⁶⁹Se in the p3/2–f5/2–p1/2 shell model with a Gaussian force, spin 11/2

⁶⁹Se is modelled as six protons and seven neutrons outside an inert ⁵⁶Ni core, in the finite basis of the orbits 1p3/2, 0f5/2 and 1p1/2 at ε = 0, 0.8 and 1.1 MeV. They interact only through the force v exp(−r₁₂²/(0.6 b)²), for oscillator orbitals of length b, with v = −60, −60, 0 and 0 MeV in triplet-even, singlet-even, triplet-odd and singlet-odd states. Bound E, the lowest of the 9,835 levels with spin I = 11/2.

Bounds are rounded outwards (lower ones down, upper ones up). Gaps come from the printed numbers, and each set of other percentages is rounded to sum to 100%, counting any unlisted rest.

Diagonal elements of the interaction V, in MeV:
p3/2–p3/2, J = 0…3: −1.30, −0.80, −0.34, −1.03
p3/2–f5/2, J = 1…4: −1.26, −0.54, −0.33, −0.57 (T = 0) and 0, −0.12, −0.02, −0.45 (T = 1)
p3/2–p1/2, J = 1, 2: −1.35, −1.03 (T = 0) and 0, −0.69 (T = 1)
f5/2–f5/2, J = 0…5: −1.32, −0.79, −0.36, −0.51, −0.16, −0.99
f5/2–p1/2, J = 2, 3: −0.32, −0.79 (T = 0) and −0.42, −0.02 (T = 1)
p1/2–p1/2, J = 0, 1: −0.65, −0.84
Between J = 0 pairs in p3/2, f5/2, p1/2, V ≈ [−1.30, −0.56, −0.92; −0.56, −1.32, −0.40; −0.92, −0.40, −0.65].

Average over all determinants of protons (p3/2)⁴ (f5/2)², neutrons (p3/2)⁴ (f5/2)³. Pair counts times means of the unrounded V, isospin 0 then 1, are 10·(−0.962) + 18·(−0.503) for p3/2–p3/2, 10·(−0.579) + 30·(−0.200) for p3/2–f5/2 and 3.5·(−0.801) + 6.5·(−0.304) for f5/2–f5/2. With Σε = 4, this centroid, taken without regard to spin, is −31.24.

H is the sum over 78 pairs of V + (ε₁ + ε₂)/12, whose lowest eigenvalues, with their (J, T), are at least −2.316 (0, 1), −2.013 (1, 0), −1.582 (1, 0) and −1.131 (2, 1). So E ≥ 78·(−2.316) ≥ −180.65. By Sasaki's bound one pair state holds at most (13 − 1)/2 = 6 pairs, so filling the multiplets gives E ≥ 18·(−2.316) + 18·(−2.013) + 18·(−1.582) + 24·(−1.131) ≥ −133.55.

Minimizing ⟨H⟩ over two-body density matrices that obey necessary conditions gives a lower bound. Coupled to good angular momentum, the matrix has 63 entries, with ⟨I²⟩ = 143/4 (which fixes the spin only on average) and ⟨T²⟩ ≥ 3/4. D, Q and G require ⟨O†O⟩ ≥ 0 for O = aa, a†a† and a†a, and T1 and T2 require ⟨O†O + OO†⟩ ≥ 0 for a†a†a† and a†a†a, in blocks labelled by the rank and isospin of O. Where a row's optimum clearly violates a block not yet imposed, one is named.
conditions | blocks, largest size | E ≥ | gap | violated eigenvalue | time
D | 10, 5 | −138.61 | 1369% | G(1, 0): −9.7 | 40 ms
DQ | 20, 5 | −101.99 | 868% | G(1, 0): −4.5 | 60 ms
DG | 22, 8 | −43.12 | 63% | Q(2, 0): −0.086 | 90 ms
DQG | 32, 8 | −42.75 | 57% | T2(3/2, 1/2): −0.14 | 0.1 s
+T1 | 45, 22 | −41.66 | 43% | T2(1/2, 1/2): −0.094 | 0.2 s
+T2 | 60, 66 | −40.79 | 31% | – | 1 s
From above, diagonalization (25,731 states, 4 s) gives −38.55. So −40.79 ≤ E ≤ −38.55 MeV, with the lower bound from the +T2 row, whose own certificate isn't printed. Gaps to that upper bound are shares of 7.31 MeV, the trial state's gain below the centroid.

In the trial state, the DQG certificate's squares make up its gap of 4.20 MeV (G 89%, Q 7%, D 4%). Of its 12 G blocks, these matter most. Listed, from unrounded values, are the lowest eigenvalue at the DQ optimum, the MeV lost if the block is dropped, its squares' value in the trial state, and the main transitions in its leading square.
block | eigenvalue | loss | value | transitions
(1, 0) | −4.50 | 4.6 | 0.70 | 57% p3/2→p3/2, 16% f5/2→f5/2, 11% p1/2→p3/2
(1, 1) | −2.03 | 3.4 | 1.16 | 31% p3/2→p3/2, 29% f5/2→f5/2, 18% p1/2→p3/2
(2, 0) | −4.18 | 1.3 | 0.45 | 46% f5/2→p1/2, 33% f5/2→p3/2, 8% p1/2→f5/2
(3, 0) | −3.88 | 1.2 | 0.65 | 73% f5/2→f5/2, 19% f5/2→p1/2, 7% p3/2→p3/2
(2, 1) | −1.07 | 0.23 | 0.24 | 32% p1/2→p3/2, 22% f5/2→f5/2, 21% f5/2→p1/2
(4, 0) | −1.79 | 0.083 | 0.22 | 87% f5/2→p3/2, 13% p3/2→f5/2
(3, 1) | −0.98 | 0.046 | 0.26 | 49% f5/2→f5/2, 38% f5/2→p1/2, 8% f5/2→p3/2
(0, 1) | −2.08 | 0.028 | 0.03 | 48% p3/2→p3/2, 45% f5/2→f5/2, 7% p1/2→p1/2

The orbits' occupations (uncertified), and the number of pairs in the fullest J = 0 isotriplet:
optimum | p3/2 | f5/2 | p1/2 | pairs
DQ | 4.23 | 6.77 | 2.00 | 34.50
DQG | 6.89 | 2.84 | 3.26 | 3.24
+T1 | 7.00 | 2.77 | 3.23 | 3.37
+T2 | 7.43 | 2.17 | 3.40 | 2.97
diagonalization | 7.69 | 2.21 | 3.09 | 2.81

With ⟨H⟩ ≤ −38.55 added, the last rung proves that the lowest state has, on average, 5.42 to 8.00 nucleons in p3/2, 1.56 to 5.17 in f5/2 and 1.27 to 4.00 in p1/2.